Magnetization curves of an Ising model on the maple-leaf lattice, with J₁, J₁′, J₁″, J₂′ and J₂″

The infinite maple-leaf lattice consists of the integer points (x, y) with x + 3y not divisible by 7, with metric R² = x² + xy + y². Each site has a spin σ = ±1, and H = Σ J σᵢσⱼ, counting each pair once, with couplings labelled by symmetry class.

class | R² | example | pairs per site
1 | 1 | (1,0) to (2,0) | 1
1′ | 1 | (1,0) to (0,1) | 1
1″ | 1 | (0,1) to (1,1) | 1/2
2′ | 3 | (2,0) to (0,1) | 1
2″ | 3 | (1,0) to (0,2) | 1/2

Bound the least energy per site E₀ at each magnetization M from 0 to 1, for (J₁, J₁′, J₁″, J₂′, J₂″) = (12, 2, 9, 3, 4), (12, 13, 5, 2, 4), (6, 5, 5, 2, 1), (3, 2, 2, 1, 1) and (3, 1, 1, 1, −2).

With spatial averages M = ⟨σ⟩ and C = ⟨σᵢσⱼ⟩, the energy per site is E = J₁C₁ + J₁′C₁′ + (1/2)J₁″C₁″ + J₂′C₂′ + (1/2)J₂″C₂″. An inequality that holds in every state of a small cluster can be averaged over all the cluster's symmetry images. That makes it a linear constraint on these moments in any configuration, periodic or not. Below, a, b, c, … are the values on a cluster's sites, in order, and brackets give the classes of their pairs. Coexisting domains of two structures attain the chord between their points (M, E). Kanamori's method proves a chord to be E₀ by writing E minus the chord as a sum of nonnegative terms.

For (12, 2, 9, 3, 4), E = 12C₁ + 2C₁′ + (9/2)C₁″ + 3C₂′ + 2C₂″. A search of periodic cells suggests these structures, with moments (M, C₁, C₁′, C₁″, C₂′, C₂″):
I: σ = −1 only where 2x − y ≡ 2, 4, 6 mod 7 (6-site cell); (0, −1/3, 1/3, −1, 1/3, −1); E = −53/6
II: σ = −1 only where 2x − y ≡ 2, 3, 9, 11, 13 mod 14 (12-site cell); (1/6, −1/3, 1/3, −2/3, 0, −2/3); E = −23/3
III: σ = −1 only where x − 4y ≡ 1, 4, 5, 16, 17, 20 mod 21 (18-site cell); (1/3, −1/3, 1, −1/3, −1/3, −1/3); E = −31/6
IV: σ = −1 only at (0,−1), (2,−1), (0,1), (2,1), (0,3), (0,5), with periods (6,−2), (2,4) (24-site cell); (1/2, 0, 0, 0, 0, 0); E = 0
V: σ = +1 everywhere; (1, 1, 1, 1, 1, 1); E = 47/2

On the pair a (1,0), b (0,2) [in class 2″], L₁ = ⟨(1−a)(1−b)⟩ = 1 − 2M + C₂″ ≥ 0.
On (0,1), (1,1) [in class 1″], L₂ = ⟨(1−a)(1−b)⟩ = 1 − 2M + C₁″ ≥ 0.
On the triangle a (2,0), b (0,1), c (1,1) [ac in class 1; bc in 1″; ab in 2′], ⟨(a+b+c)²⟩ = 3 + 2C₁ + 2C₁″ + 2C₂′ ≥ 1, as the sum is odd, so L₃ = 1 + C₁ + C₁″ + C₂′ ≥ 0.
On (1,0), (2,0), (1,1) [all pairs in class 1], (a+b+c)² ≥ 1 gives L₄ = 1 + 3C₁ ≥ 0.
On the rhombus a (1,0), b (0,1), c (1,1), d (0,2) [ac, bd in 1; ab, cd in 1′; bc in 1″; ad in 2″], ⟨(a+b+c+d−1)²⟩ = 5 − 8M + 4C₁ + 4C₁′ + 2C₁″ + 2C₂″ ≥ 1, so L₅ = 2 − 4M + 2C₁ + 2C₁′ + C₁″ + C₂″ ≥ 0.
Chord I–II is exact, as E − (7M − 53/6) = L₁ + (1/2)L₂ + 3L₃ + (7/3)L₄ + L₅ ≥ 0.
On the rhombus a (1,0), b (2,0), c (0,1), d (1,1) [ab, ad, bd in 1; ac in 1′; cd in 1″; bc in 2′], ⟨(a+b+c+d−1)²⟩ = 5 − 8M + 6C₁ + 2C₁′ + 2C₁″ + 2C₂′ ≥ 1, so L₆ = 2 − 4M + 3C₁ + C₁′ + C₁″ + C₂′ ≥ 0.
Chord II–III is exact, as E − (15M − 61/6) = 2L₁ + (3/2)L₂ + L₃ + (5/3)L₄ + 2L₆ ≥ 0.
On (2,0), (0,1) [in class 2′], L₇ = ⟨(1−a)(1−b)⟩ = 1 − 2M + C₂′ ≥ 0.
On (1,0), (2,0) [in class 1], L₈ = ⟨(1−a)(1−b)⟩ = 1 − 2M + C₁ ≥ 0.
Chord III–IV is exact, as E − (31M − 31/2) = 2L₁ + (5/2)L₂ + 2L₆ + L₇ + 6L₈ ≥ 0.
On (1,0), (0,1) [in class 1′], L₉ = ⟨(1−a)(1−b)⟩ = 1 − 2M + C₁′ ≥ 0.
Chord IV–V is exact, as E − (47M − 47/2) = 2L₁ + (9/2)L₂ + 3L₇ + 12L₈ + 2L₉ ≥ 0.

So in a field, with energy E − hM, M = 0 for 0 < h < 7, M = 1/6 for 7 < h < 15, M = 1/3 for 15 < h < 31, M = 1/2 for 31 < h < 47 and M = 1 for h > 47. A linear program at fixed M also bounds E₀, starting from the range that the one-site moment leaves each term alone (Fréchet's inequalities). The table gives its bound at the M of I, II, III and IV as larger clusters are admitted, and the worst gap there, relative to the 53/6 by which I beats a random arrangement with the same M, which has E = 0.

M | 0 | 1/6 | 1/3 | 1/2 | gap
each term alone (Fréchet) | −47/2 | −47/3 | −47/6 | 0 | 166%
plus L on ≤ 3 sites | −23/2 | −29/3 | −47/6 | 0 | 30%
plus L on ≤ 4 sites | −53/6 | −23/3 | −31/6 | 0 | 0

For (12, 13, 5, 2, 4), E = 12C₁ + 13C₁′ + (5/2)C₁″ + 2C₂′ + 2C₂″. The candidates are:
VI: σ = −1 only where 2x − y ≡ 1, 2, 5, 6, 10, 11 mod 14 (12-site cell); (0, −1/3, −1, 1/3, 1/3, 1/3); E = −89/6
VII: σ = −1 only where 2x − y ≡ 1, 2, 6, 8, 12, 13, 17, 18 mod 21 (18-site cell); (1/9, −1/3, −7/9, 1/9, 1/9, 5/9); E = −25/2
VIII: σ = −1 only where x − 4y ≡ 1, 3, 4, 6, 12, 16 mod 21 (18-site cell); (1/3, −1/3, −1/3, 1, −1/3, −1/3); E = −43/6
IV: M = 1/2, E = 0
V: M = 1, E = 63/2

On (1,0), (0,1), (0,2) [bc in 1; ab in 1′; ac in 2″], (a+b−c)² ≥ 1 gives L₁₀ = 1 − C₁ + C₁′ − C₂″ ≥ 0.
On (1,0), (2,0), (0,1) [ab in 1; ac in 1′; bc in 2′], (a+b+c)² ≥ 1 gives L₁₁ = 1 + C₁ + C₁′ + C₂′ ≥ 0.
Chord VI–VII is exact, as E − (21M − 89/6) = (11/6)L₄ + (5/2)L₅ + (11/2)L₉ + (1/2)L₁₀ + 2L₁₁ ≥ 0.
Chord VII–VIII is exact, as E − (24M − 91/6) = (5/3)L₄ + 2L₅ + (1/2)L₆ + 7L₉ + (3/2)L₁₁ ≥ 0.
Chord VIII–IV is exact, as E − (43M − 43/2) = 2L₅ + (1/2)L₆ + (3/2)L₇ + (13/2)L₈ + (17/2)L₉ ≥ 0.
Chord IV–V is exact, as E − (63M − 63/2) = 2L₁ + (5/2)L₂ + 2L₇ + 12L₈ + 13L₉ ≥ 0.
So M = 0 for 0 < h < 21, M = 1/9 for 21 < h < 24, M = 1/3 for 24 < h < 43, M = 1/2 for 43 < h < 63 and M = 1 for h > 63. At M = 0 the linear program's bound, with Fréchet's inequalities always kept, drops from −89/6 to −37/2 without L₄, −39/2 without L₅, −91/6 without L₁₀ and −103/6 without L₁₁. No other single L matters there.

For (6, 5, 5, 2, 1), E = 6C₁ + 5C₁′ + (5/2)C₁″ + 2C₂′ + (1/2)C₂″. The candidates are:
VI: M = 0, E = −16/3
VII: M = 1/9, E = −46/9
IX: σ = −1 only where 2x − y ≡ 1, 2, 6, 8, 12, 13, 17, 19, 23, 25 mod 28 (24-site cell); (1/6, 0, −2/3, −1/3, −1/3, 1/3); E = −14/3
X: σ = −1 only where 9x − y ≡ 1, 2, 4, 6, 17, 19, 22, 24, 26, 30, 32, 34, 37, 39, 50, 52, 54, 55 mod 56 (48-site cell); (1/4, 1/6, −1/2, −1/2, −1/2, 1/6); E = −11/3
IV: M = 1/2, E = 0
V: M = 1, E = 16

On (1,0), (0,1), (1,1) [ac in 1; ab in 1′; bc in 1″], (a+b+c)² ≥ 1 gives L₁₂ = 1 + C₁ + C₁′ + C₁″ ≥ 0.
Chord VI–VII is exact, as E − (2M − 16/3) = (1/3)L₄ + (1/2)L₅ + 2L₁₁ + 2L₁₂ ≥ 0.
Chord VII–IX is exact, as E − (8M − 6) = L₅ + L₆ + (1/2)L₁₀ + L₁₁ + (1/2)L₁₂ ≥ 0.
Chord IX–X is not proved: E − (12M − 34/5) = (2/5)L₂ + (7/10)L₅ + (7/5)L₆ + (7/5)L₉ + (1/5)L₁₀ + (3/5)L₁₁ ≥ 0 falls 2/15 short, at moments (1/5, 1/5, −3/5, −3/5, −3/5, 1/5) for which no structure was found.
Chord X–IV is exact, as E − ((44/3)M − 22/3) = (1/3)L₂ + (1/2)L₅ + (5/3)L₆ + (1/3)L₇ + (7/3)L₉ ≥ 0.
Chord IV–V is exact, as E − (32M − 16) = (1/2)L₁ + (5/2)L₂ + 2L₇ + 6L₈ + 5L₉ ≥ 0.
So M = 0 for 0 < h < 2, M = 1/9 for 2 < h < 8, M = 1/2 for 44/3 < h < 32 and M = 1 for h > 32. This leaves out the structures next to an unproved chord. At M = 0 the linear program's bound drops from −16/3 to −6 without L₄, −6 without L₅, −7 without L₁₁ and −44/7 without L₁₂. No other single L matters there.

For (3, 2, 2, 1, 1), E = 3C₁ + 2C₁′ + C₁″ + C₂′ + (1/2)C₂″. The candidates are:
XI: σ = −1 only where y ≡ 0 mod 2 (12-site cell); (0, −1/3, −1/3, −1/3, −1/3, −1/3); E = −5/2
VIII: M = 1/3, E = −7/6
IV: M = 1/2, E = 0
V: M = 1, E = 15/2

Chord XI–VIII is exact, as E − (4M − 5/2) = (1/2)L₅ + (1/2)L₆ + (1/2)L₁₁ ≥ 0.
Chord VIII–IV is exact, as E − (7M − 7/2) = (1/2)L₅ + (1/2)L₆ + (1/2)L₇ + (1/2)L₈ + (1/2)L₉ ≥ 0.
Chord IV–V is exact, as E − (15M − 15/2) = (1/2)L₁ + L₂ + L₇ + 3L₈ + 2L₉ ≥ 0.
So M = 0 for 0 < h < 4, M = 1/3 for 4 < h < 7, M = 1/2 for 7 < h < 15 and M = 1 for h > 15. At M = 0 the linear program's bound drops from −5/2 to −17/6 without L₅ and −19/6 without L₁₁. No other single L matters there.

For (3, 1, 1, 1, −2), E = 3C₁ + C₁′ + (1/2)C₁″ + C₂′ − C₂″. The candidates are:
XII: σ = +1 only where 2x − y ≡ 1, 2, 6, 8, 12, 13, 16, 19 mod 21 (18-site cell); (−1/9, −1/3, −1/3, 1/9, −1/3, 1); E = −47/18
XIII: σ = −1 only where 2x − y ≡ 1, 2, 6, 8, 12, 13, 16, 19 mod 21 (18-site cell); (1/9, −1/3, −1/3, 1/9, −1/3, 1); E = −47/18
XIV: σ = −1 only where 2x − y ≡ 1, 6 mod 7 (6-site cell); (1/3, −1/3, −1/3, 1, −1/3, 1); E = −13/6
XV: σ = −1 only where 2x − y ≡ 1, 6, 12, 16 mod 21 (18-site cell); (5/9, 1/9, 1/9, 1/9, 1/9, 1); E = −7/18
V: M = 1, E = 9/2

On a (1,0), b (2,0), c (0,1), d (1,1), e (2,1), f (0,2), g (2,2), k (0,3), add these lines, whose means follow the arrows:
  3ab + 2bd + ad + cf → 7C₁
  ac + de + df + fk → 4C₁′
  2cd + be → 3C₁″
  3ae + 2bc → 5C₂′
  −4af → −4C₂″
  dk + gk − 2ef → 0, in a further class 2, with R² = 3
  ck − bf → 0, in a further class 3, with R² = 4
  ce − bg → 0, in a further class 3′, with R² = 4
Over 2⁸ states the least sum is −9, so L₁₃ = 9 + 7C₁ + 4C₁′ + 3C₁″ + 5C₂′ − 4C₂″ ≥ 0.
Chord XII–XIII is exact, as E + 47/18 = (11/18)L₄ + (1/6)L₁₀ + (1/6)L₁₁ + (1/6)L₁₃ + (1/6)(1 − C₂″) ≥ 0.
Chord XIII–XIV is exact, as E − (2M − 17/6) = (1/3)L₄ + (1/2)L₆ + (1/2)L₁₁ + (1 − C₂″) ≥ 0.
On the sites of L₁₃, add:
  −2(e + k) − 4(a + b + c + d) → −20M
  3(ab + ad) + 2bd + cf → 9C₁
  ac + de + fk − df → 2C₁′
  2cd + be → 3C₁″
  3ae + 2bc → 5C₂′
  −4af → −4C₂″
  dk + gk − 2ef → 0, in class 2
  ck − bf → 0, in class 3
  ce − bg → 0, in class 3′
Over 2⁸ states the least sum is −13, so L₁₄ = 13 − 20M + 9C₁ + 2C₁′ + 3C₁″ + 5C₂′ − 4C₂″ ≥ 0.
Chord XIV–XV is exact, as E − (8M − 29/6) = (1/6)L₇ + (3/2)L₈ + (2/3)L₉ + (1/6)L₁₄ + (1/3)(1 − C₂″) ≥ 0.
Chord XV–V is exact, as E − (11M − 13/2) = (1/2)L₂ + L₇ + 3L₈ + L₉ + (1 − C₂″) ≥ 0.
So M = 1/9 for 0 < h < 2, M = 1/3 for 2 < h < 8, M = 5/9 for 8 < h < 11 and M = 1 for h > 11. At M = 1/9 the linear program's bound drops from −47/18 to −55/18 without L₄ and −145/54 without L₁₁. No other single L matters there.

The searches whose results were kept took 0.6 s.